Energy bounds for the spin-½ Heisenberg–Ising chain with Thue–Morse bonds

An infinite chain has spins Sₙ of length ½ (ħ = 1). A bond of type A adds Sₙ·Sₙ₊₁ to H, and one of type B adds 0.5 SᶻₙSᶻₙ₊₁. The letters are those of the infinite word that A → AB, B → BA generates. Bound the ground-state energy per site, e.

Bounds are rounded outwards (lower ones down, upper ones up). Gaps come from the printed bounds.

The word begins ABBABAABBAABABBABAABABBA. The letter counts transform by [[1, 1], [1, 1]], with leading eigenvalue 2, so A and B have frequencies 1/2 and 1/2. Counting longer words in the substituted ones gives theirs likewise. Share each term equally among the windows of three spins that hold it. H is the sum of the windows' operators, so e is at least the mean of their lowest levels.

bonds | frequency | operator | lowest level
AA | 1/6 | 0.5 S₁·S₂ + 0.5 S₂·S₃ | −0.5
AB | 1/3 | 0.5 S₁·S₂ + 0.25 Sᶻ₂Sᶻ₃ | −(2 + √17)/16 ≈ −0.3827
BA | 1/3 | 0.25 Sᶻ₁Sᶻ₂ + 0.5 S₂·S₃ | −(2 + √17)/16 ≈ −0.3827
BB | 1/6 | 0.25 Sᶻ₁Sᶻ₂ + 0.25 Sᶻ₂Sᶻ₃ | −0.125

So e ≥ −0.3593.

On four spins equal shares give −0.3488. Shares may depend on the word, if they still add up along the chain. These optimized and rounded ones do better:

bonds | frequency | operator | lowest level
AAB | 1/6 | 0.4 S₁·S₂ + 0.5 S₂·S₃ + 0.2 Sᶻ₃Sᶻ₄ | −0.4847
ABA | 1/6 | 0.1 S₁·S₂ + 0.1 Sᶻ₂Sᶻ₃ + 0.1 S₃·S₄ | −(2 + √17)/40 ≈ −0.1531
ABB | 1/6 | 0.1 S₁·S₂ + 0.3 Sᶻ₂Sᶻ₃ | −(1 + √13)/40 ≈ −0.1151
BAA | 1/6 | 0.2 Sᶻ₁Sᶻ₂ + 0.5 S₂·S₃ + 0.4 S₃·S₄ | −0.4847
BAB | 1/6 | 0.2 Sᶻ₁Sᶻ₂ + 0.8 S₂·S₃ + 0.2 Sᶻ₃Sᶻ₄ | −(2 + √17)/10 ≈ −0.6123
BBA | 1/6 | 0.3 Sᶻ₂Sᶻ₃ + 0.1 S₃·S₄ | −(1 + √13)/40 ≈ −0.1151

So e ≥ −0.3275.

On five spins equal shares give −0.3392. These optimized and rounded ones do better:

bonds | frequency | operator | lowest level
AABA | 1/12 | 0.45 S₁·S₂ + 0.5 S₂·S₃ + 0.25 Sᶻ₃Sᶻ₄ + 0.05 S₄·S₅ | −0.5380
AABB | 1/12 | 0.45 S₁·S₂ + 0.55 S₂·S₃ + 0.5 Sᶻ₃Sᶻ₄ | −0.5885
ABAA | 1/12 | 0.05 S₁·S₂ + 0.25 Sᶻ₂Sᶻ₃ + 0.5 S₃·S₄ + 0.45 S₄·S₅ | −0.5380
ABAB | 1/12 | 0.05 S₁·S₂ + 0.15 Sᶻ₂Sᶻ₃ + 0.45 S₃·S₄ + 0.1 Sᶻ₄Sᶻ₅ | −(12 + √337)/80 ≈ −0.3795
ABBA | 1/6 | 0 | 0
BAAB | 1/6 | 0 | 0
BABA | 1/12 | 0.1 Sᶻ₁Sᶻ₂ + 0.45 S₂·S₃ + 0.15 Sᶻ₃Sᶻ₄ + 0.05 S₄·S₅ | −(12 + √337)/80 ≈ −0.3795
BABB | 1/12 | 0.1 Sᶻ₁Sᶻ₂ + 0.5 S₂·S₃ + 0.4 Sᶻ₃Sᶻ₄ | −(1 + √5)/8 ≈ −0.4045
BBAA | 1/12 | 0.5 Sᶻ₂Sᶻ₃ + 0.55 S₃·S₄ + 0.45 S₄·S₅ | −0.5885
BBAB | 1/12 | 0.4 Sᶻ₂Sᶻ₃ + 0.5 S₃·S₄ + 0.1 Sᶻ₄Sᶻ₅ | −(1 + √5)/8 ≈ −0.4045

So e ≥ −0.3185.

From above, cut the chain into blocks in symmetrized ground states, so that cut bonds average to zero. For example, open blocks have ground energies −0.750 for A, −0.125 for B, −1.090 for AAB, −1.508 for ABA, −0.890 for ABB and −0.809 for BAB. Optimized cuts give e ≤ −0.260 for blocks of up to 2 spins, −0.300 for 4, −0.3054 for 6, −0.3095 for 8, −0.3104 for 10, −0.3111 for 12 and −0.3113 for 14. With up to six, the main blocks are AABAB (25% of the spins), ABAAB (25%) and BAAB (21%). After 10 substitutions A and B become blocks of 1024 and 1024 spins that tile the chain with the frequencies of A and B. On them, matrix-product states of bond dimension 16 have energies of at most −321.11 and −321.31, so the mean energy over the mean length gives e ≤ −0.31368.

In the optimized lower bounds below, each window may pass to the next any operator on their common spins, which can beat the shares printed above. A gap is the distance to −0.31368, as a fraction of |e| ≈ 0.31368.

spins | words | equal shares | gap | optimized | gap | time
3 | 4 | −0.3593 | 15% | −0.3593 | 15% | 0.09 s
4 | 6 | −0.3488 | 11% | −0.3235 | 3.1% | 0.2 s
5 | 10 | −0.3392 | 8.1% | −0.3172 | 1.1% | 0.6 s
6 | 12 | −0.335 | 6.8% | −0.31403 | 0.11% | 1 s

Hence −0.31403 ≤ e ≤ −0.31368. The lower bound comes from the optimized windows of six spins in this table, by a separate certificate that is not printed.